Six quantum particles joined as a network of 14 bonds: bounds from springs

Six distinguishable particles of mass 1, except that number 6 has mass 4, move in the three-dimensional continuum at zero total momentum. They are bonded along 12, 13, 15, 16, 23, 24, 25, 26, 34, 35, 36, 45, 46, 56, and H = Σpᵢ²/2mᵢ + Σ_bonds v(r), with ħ = 1. Bound the ground-state energy E for v = √r and v = r^(3/2).

Bounds are rounded outwards (lower ones down, upper ones up), and the constants in their formulas in the safe direction. Percentages come from the printed numbers.

If the kinetic energy is at least Σap², with each p conjugate to its bond, then E is at least the sum of the lowest levels e(a) of ap² + v. The naive split divides each particle's 1/2m equally among its bonds. Any springs kr²/2 on the bonds give a split that wastes nothing: if their ground state has ⟨r²⟩ = (3/2)D on a bond, then a = kD²/2 and p = Σₗ⟨rₗ·r⟩pₗ/⟨r²⟩ (optimized Hall–Post). In the tables D, a and e are rounded down in turn, and sums count each bond of a row. For k = 1 the normal modes' z = ω² solve (4z − 9)(z − 4)(z − 6)³ = 0, and are 2.25, 4, 6, 6, 6, so Σω = ΣD ≈ 10.85.
bonds | naive a | D | a
12, 13, 15, 24, 34, 45 | 1/8 + 1/10 = 9/40 | 0.862372 | 0.371842
16, 46 | 1/8 + 1/40 = 3/20 | 0.672474 | 0.226110
23, 25, 35 | 1/10 + 1/10 = 1/5 | 0.816496 | 0.333332
26, 36, 56 | 1/10 + 1/40 = 1/8 | 0.626598 | 0.196312

For v = √r, scaling gives e(a) ≥ 1.83339 a^(1/5). The best springs obey k ∝ 1/D^(3/4), solved by iteration (0.04 s) and rounded.
bond | naive e | e at k = 1 | tuned k | D | a | e
12 (×6) | 1.360 | 1.50427 | 0.76 | 0.96193 | 0.35161 | 1.48753
16 (×2) | 1.254 | 1.36181 | 0.94 | 0.72251 | 0.24534 | 1.38423
23 (×3) | 1.328 | 1.47173 | 0.79 | 0.90443 | 0.32310 | 1.46258
26 (×3) | 1.209 | 1.32386 | 1 | 0.66443 | 0.22073 | 1.35527
Summing over bonds gives E ≥ 18.279 (naive), 20.13601 (k = 1) and 20.14719 (tuned k). Parabolas α + 0.331 kr²/2 that touch v lie above it, so envelope theory gives Σα + (3/2)Σω ≤ 12.790 + 14.823 × √0.331, and E ≤ 21.319. A Gaussian with variances sD has ⟨H⟩ ≤ 3.7056/s + 16.551 s^(1/4), so E ≤ 20.238 at s = 0.916. Write it as exp(−ρ²/4s). Any function of this hyperradius ρ sees at most −0.98816∇² + 8.5171 √ρ in 15 dimensions, the operator that reproduces those terms, so E ≤ 20.216. A sum of 50 Gaussians reaches 20.194 (14 s).
Thus 20.14719 ≤ E ≤ 20.194. Relative to the best upper bound, the three splits fall short by 9.5%, 0.29% and 0.23%, and the envelope misses by 5.6%. Tuning the springs closes 19% of the gap left at k = 1.

For v = r^(3/2), scaling gives e(a) ≥ 2.70809 a^(3/7). The best springs obey k ∝ 1/D^(1/4), solved by iteration (0.05 s) and rounded.
bond | naive e | e at k = 1 | tuned k | D | a | e
12 (×6) | 1.428 | 1.772274 | 0.92 | 0.892037 | 0.366035 | 1.760359
16 (×2) | 1.201 | 1.431999 | 0.98 | 0.687455 | 0.231571 | 1.446721
23 (×3) | 1.358 | 1.691148 | 0.93 | 0.842899 | 0.330372 | 1.684696
26 (×3) | 1.110 | 1.347846 | 1 | 0.638051 | 0.203554 | 1.368935
Summing over bonds gives E ≥ 18.374 (naive), 22.614624 (k = 1) and 22.616489 (tuned k). Parabolas α + 1.61 kr²/2 that touch v lie above it, so envelope theory gives Σα + (3/2)Σω ≤ 3.349 + 15.806 × √1.61, and E ≤ 23.405. A Gaussian with variances sD has ⟨H⟩ ≤ 3.95150/s + 25.3671 s^(3/4), so E ≤ 22.6350 at s = 0.407. Functions of its hyperradius see at most −1.05374∇² + 3.36952 ρ^(3/2) in 15 dimensions, so E ≤ 22.6301. A sum of 50 Gaussians reaches 22.6257 (17 s).
Thus 22.616489 ≤ E ≤ 22.6257. Relative to the best upper bound, the three splits fall short by 19%, 0.049% and 0.041%, and the envelope misses by 3.4%. Tuning the springs closes 17% of the gap left at k = 1.